Quantum Max Cut on a tree with 9 vertices

On 9 qubits, hᵢⱼ = (1 − SWAPᵢⱼ)/2 projects on a singlet. Bound the top eigenvalue λ of Σ hᵢⱼ over the 8 edges 1–2, 2–3, 2–6, 3–4, 4–5, 4–9, 6–7, 8–9.

Bounds are rounded outwards (lower ones down, upper ones up). Percentages come from the printed bounds, and the share of λ that the matching achieves is rounded down.

Any state's score bounds λ from below. A maximum cut, {1,3,5,6,9} | {2,4,7,8}, takes every edge, and scores 8/2 as a product state. Singlets on the matching 2–3, 4–5, 6–7, 8–9 leave 1/4 on the other edges, and score 4 + 4/4 = 5.

From above, a star of d edges has Σh ≤ (d+1)/2, so the positive parts of 2⟨h⟩ − 1 form a fractional matching. Its dual, yᵢ + yⱼ ≥ 1 with y = 1 on {2,4,6,8} (0 elsewhere), gives λ ≤ (8 + 4)/2 = 6.

Squares of Hermitian operators are nonnegative, and expand by h² = h and {hᵢⱼ, hᵢₖ} = (hᵢⱼ + hᵢₖ − hⱼₖ)/2. Images are under (1 5)(2 4)(6 9)(7 8).
  (5 − 3(h₁₂ + h₂₃) − h₂₆)² = 25 − 15(h₁₂ + h₂₃) − 6h₂₆ − 4.5h₁₃ − 1.5(h₁₆ + h₃₆), weight 4, 2 images
  (5 − 2h₂₆ − 4h₆₇)² = 25 − 12h₂₆ − 20h₆₇ − 4h₂₇, weight 3, 2 images
The weighted sum is ≥ 0, with constant 2×4×25 + 2×3×25 = 350. Dropping non-edges, each coefficient of −h should reach 60:
  1–2, 4–5: 4×15 = 60
  2–3, 3–4: 4×15 = 60
  2–6, 4–9: 4×6 + 3×12 = 60
  6–7, 8–9: 3×20 = 60
So λ ≤ 350/60 < 5.8334.

Diagonalization certifies 5.64279 ≤ λ ≤ 5.64280. Measured from the lower end, the stars are 6.3% off and these squares 3.4%. At level k of a hierarchy, a semidefinite program finds the best sum of squares of degree-k polynomials in Paulis or swaps:
  Pauli level 1 (20 moments): λ ≤ 8.0001, 42% off
  swap level 1 (218 moments): λ ≤ 5.6696, 0.48% off
  Pauli level 2 (218 moments, 0.1 s): λ ≤ 5.6472, 0.078% off
  swap level 1 plus products of two edges (354 moments, 0.1 s): λ ≤ 5.64288, 0.0016% off

Uncertified ⟨h⟩ at swap level 1 (in brackets, the top eigenstate), for one edge of each symmetry class: 0.78 (0.79) on 1–2, 0.64 (0.62) on 2–3, 0.49 (0.48) on 2–6, 0.93 (0.94) on 6–7. The relaxation puts 4.012 on the 10 pairs within {1,2,3,6,7}, where a total spin ≥ 1/2 allows (5 − 1)(5 + 3)/8 = 4. That constraint with its symmetry images gives 5.6676, closing 7% of the gap.

Total spin 9/2 scores 0. For each lower total spin S, the top eigenvalue, and its bound from swap level 1 with ⟨hS²⟩ = S(S+1)⟨h⟩ imposed:
  S = 7/2, irrep [8,1], dimension 9 − 1 = 8: x/2 ≈ 2.262, where x⁴ − 9x³ + 26x² − 28x + 9 = 0; bound 2.262
  S = 5/2, irrep [7,2], dimension 36 − 9 = 27: 4.154; bound 4.202
  S = 3/2, irrep [6,3], dimension 84 − 36 = 48: 4.967; bound 5.156
  S = 1/2, irrep [5,4], dimension 126 − 84 = 42: 5.643; bound 5.670
Only S = 1/2 has a bound reaching λ.

By the printed squares alone, the matching achieves 5/5.8334 ≥ 85.7% of λ.